Weighted cluster bounds for the Hubbard model with correlated hopping on the body-centred cubic lattice at n = 1

Spin-½ electrons move on an infinite three-dimensional lattice. The bond vectors, in the lattice basis, are (1,0,0), (0,1,0), (0,0,1), (1,1,1). Each site has eight bonds.

  H = Σ_bonds [−t T_ij + κ(X_ij + X_ji)] + Σ_sites U d_i,

with T_ij = Σ_σ (c†_iσ c_jσ + h.c.), n_i = n_i↑ + n_i↓, d_i = n_i↑ n_i↓ and X_ij = Σ_σ (c†_iσ c_jσ + h.c.) n_i,−σ. Here t = 1, κ = 0.8 and U = 4. There is n = 1 electron per site, and e is the ground-state energy per site. How well do clusters of 2 to 9 sites bound e from below?

Bounds are rounded outwards (lower ones down, upper ones up), and levels are rounded down unless marked “about”; a tiny safety margin can shift even round values. Unless stated otherwise, gaps and percentages come from the printed numbers.

Single bonds. Sharing each site's terms equally among its bonds writes H as a sum of two-site operators h.
  4 per cell: h = −T_12 + 0.8(X_12 + X_21) + 0.5(d_1 + d_2). Its covalent and even ionic singlets form [[0, −0.4], [−0.4, 0.5]]. With N = 0 to 4 electrons the lowest levels are 0, −1, 0.25 − 0.05√89 ≥ −0.2217, −0.1 and 1.
A bond holds N = 2 on average, and the cheapest mixture has N = 1 and 3, with weights 1/2 and 1/2, so e ≥ 4 × [1/2 × (−1) + 1/2 × (−0.1)] = −2.2000.

Upper bounds come from trial states. Uncorrelated sites, filled at random so as to minimize just the on-site terms, have energy 0. A Hartree–Fock state (local spins up to 0.40, a net spin of 0.40 per site) gives e ≤ −0.3165. Separate rods holding 7/12 of the bonds, in matrix-product states of bond dimension 50, give e ≤ −0.1839. A gap is the distance from a lower bound to −0.3165, relative to the energy 0.3165 gained over the uncorrelated sites.

Anderson's clusters. Averaging a ground state over the lattice's symmetries keeps its energy and gives equivalent terms equal means. So if a cluster operator h has the same total coefficient, for each type of term, as one cell of H − μ Σ n_i, then e − μ = ⟨h⟩, which is at least the lowest level λ of h over all sectors of particle number and Sᶻ. Each bound has its own best μ, and a cluster's means refer to a mixture of the lowest states of h with the right density. The table gives the lower bound on e when each total is shared equally, and when the shares are optimized. Sites are named by position, so 100 is the site at (1,0,0).
row | sites | shape | bonds | largest sector | equal weights | optimized | gap | seconds
(a) | 000 001 011 | path | 2 | 9 | −1.7320 | −1.6440 | 419% | 0.1
(b) | 000 001 011 111 | 4-ring | 4 | 36 | −1.3945 | −1.3945 | 341% | <0.1
(c) | 000 001 010 111 | star | 3 | 36 | −1.4858 | −1.3096 | 314% | 0.1
(d) | 000 001 010 011 111 | three 4-rings | 6 | 100 | −1.1971 | −1.1785 | 272% | 0.1
(e) | 000 001 011 101 112 | star | 4 | 100 | −1.3373 | −1.1220 | 255% | 0.1
(f) | 000 001 011 101 111 112 | six 4-rings | 8 | 400 | −1.1248 | −1.0688 | 238% | 0.4
(g) | 000 011 101 110 111 222 | star | 5 | 400 | −1.2244 | −1.0401 | 229% | 0.4
(h) | 000 001 010 011 101 111 112 | eight 4-rings | 10 | 1225 | −1.0280 | −0.9766 | 209% | 2
(i) | 000 011 101 111 121 211 222 | star | 6 | 1225 | −1.1741 | −0.9524 | 201% | 1
(j) | 000 001 010 011 100 101 110 111 | twelve 4-rings | 13 | 4900 | −0.9091 | −0.8936 | 182% | 5
(k) | 000 011 101 110 111 112 121 211 | star | 7 | 4900 | −1.1384 | −0.8715 | 175% | 4
(l) | 000 011 101 110 111 112 121 211 222 | star | 8 | 15876 | −1.1037 | −0.8005 | 153% | 32
With equal weights (g), (i), (k) and (l) each lose to some smaller cluster. Optimized, (j) with 8 sites beats every equal-weight row. At equal size, optimized (c) beats (b), (e) beats (d), (g) beats (f), (i) beats (h) and (k) beats (j) despite having fewer bonds.

Number the sites as listed, from 1. Row (a) has bonds 12 23. Its optimized weights, at μ = 3.53, round to
  h = −4(T_12 + T_23)/2 + 3.12(X_12 + X_32)/2 + 3.28(X_21 + X_23)/2 + 0.88(d_1 + d_3)/2 + 3.12 d_2 − 1.15(n_1 + n_3)/2 − 2.38 n_2.
With 0, 1, 2, … electrons the lowest levels are about 0.00, −4.45, −5.176, −4.88, −5.172, −5.12, −3.06. The proved minimum gives e ≥ −5.1757 + 3.53 = −1.6457. A separate certificate, not shown, has less rounded coefficients, and its own minimum over all particle numbers gives −1.6440.

Row (f) has bonds 12 15 23 24 26 35 45 56. Its optimized weights, at μ = 2.66, round to
  h = −4(T_12 + T_15 + T_23 + T_24 + T_26 + T_35 + T_45 + T_56)/8 + 3.2(X_12 + X_15 + X_32 + X_35 + X_42 + X_45 + X_62 + X_65)/8 + 3.2(X_21 + X_23 + X_24 + X_26 + X_51 + X_53 + X_54 + X_56)/8 + 1.4(d_1 + d_3 + d_4 + d_6)/4 + 2.6(d_2 + d_5)/2 − 0.87(n_1 + n_3 + n_4 + n_6)/4 − 1.79(n_2 + n_5)/2.
The levels are about 0.00, −2.01, −3.40, −3.45, −3.52, −3.56, −3.729, −3.43, −3.31, −3.25, −3.23, −2.45, −1.32. The proved minimum gives e ≥ −3.7288 + 2.66 = −1.0688.

Row (g) has bonds 15 25 35 45 56. Its optimized weights, at μ = 3.13, round to
  h = −4(T_15 + T_25 + T_35 + T_45 + T_56)/5 + 3.2(X_15 + X_25 + X_35 + X_45 + X_65)/5 + 3.2(X_51 + X_52 + X_53 + X_54 + X_56)/5 + 1.2(d_1 + d_2 + d_3 + d_4 + d_6)/5 + 2.8 d_5 − 1.01(n_1 + n_2 + n_3 + n_4 + n_6)/5 − 2.12 n_5.
The levels are about 0.00, −3.19, −3.90, −3.97, −4.04, −4.08, −4.170, −4.04, −4.06, −4.07, −4.12, −3.74, −2.26. The proved minimum gives e ≥ −4.1701 + 3.13 = −1.0401.

Row (k) has bonds 15 25 35 45 56 57 58. In its certificate, at μ = 2.95, h is the sum over rows of the coefficient times the average of the operators.
operators | equal share | mean at equal shares (uncertified) | optimized coefficient, rounded
d_i, total 4:
  d_1, d_2, d_3, d_4, d_6, d_7, d_8 | 7/8 | 0.12 | 0.3
  d_5 | 1/8 | 0.12 | 3.7
X_ij, total 6.4:
  X_15, X_25, X_35, X_45, X_65, X_75, X_85 | 1/2 | −0.13 | 3.2
  X_51, X_52, X_53, X_54, X_56, X_57, X_58 | 1/2 | −0.19 | 3.2
n_i, total −2.95:
  n_1, n_2, n_3, n_4, n_6, n_7, n_8 | 7/8 | 1.04 | −0.38
  n_5 | 1/8 | 0.74 | −2.57
The terms that leave no choice add −4(T_15 + T_25 + T_35 + T_45 + T_56 + T_57 + T_58)/7.
The levels are about 0.00, −3.28, −3.778, −3.76, −3.783, −3.76, −3.789, −3.76, −3.821, −3.76, −3.801, −3.76, −3.807, −3.76, −3.814, −3.53, −1.90. The proved minimum gives e ≥ −3.8215 + 2.95 = −0.8715. Equal weights let ⟨n_1⟩ exceed ⟨n_5⟩ by 0.30, and the optimum brings both to about 1.00.

Reweighting (k) gains 0.2669, or 32% of its gap at equal weights. By the unrounded bounds of separate runs, reweighting only n_i gives 21% of that gain, only X_ij gives 2% and only d_i gives under 1%. Reweighting all but n_i gives 2%, all but X_ij gives over 99% and all but d_i gives 21%.

The gap 0.5550 of (k) splits among the terms of H by the difference of their uncertified means:
term | coefficient per site | mean in the bound | in the best trial state | part of the gap
T_ij | −4 | 0.00000 | 0.00000 | 0.000
d_i | 4 | 0.12500 | 0.08940 | −0.142
X_ij | 6.4 | −0.21429 | −0.10534 | 0.697

Result: −0.8005 ≤ e ≤ −0.3165, a gap of 153%. The lower bound comes from row (l), by a separate certificate that is not shown.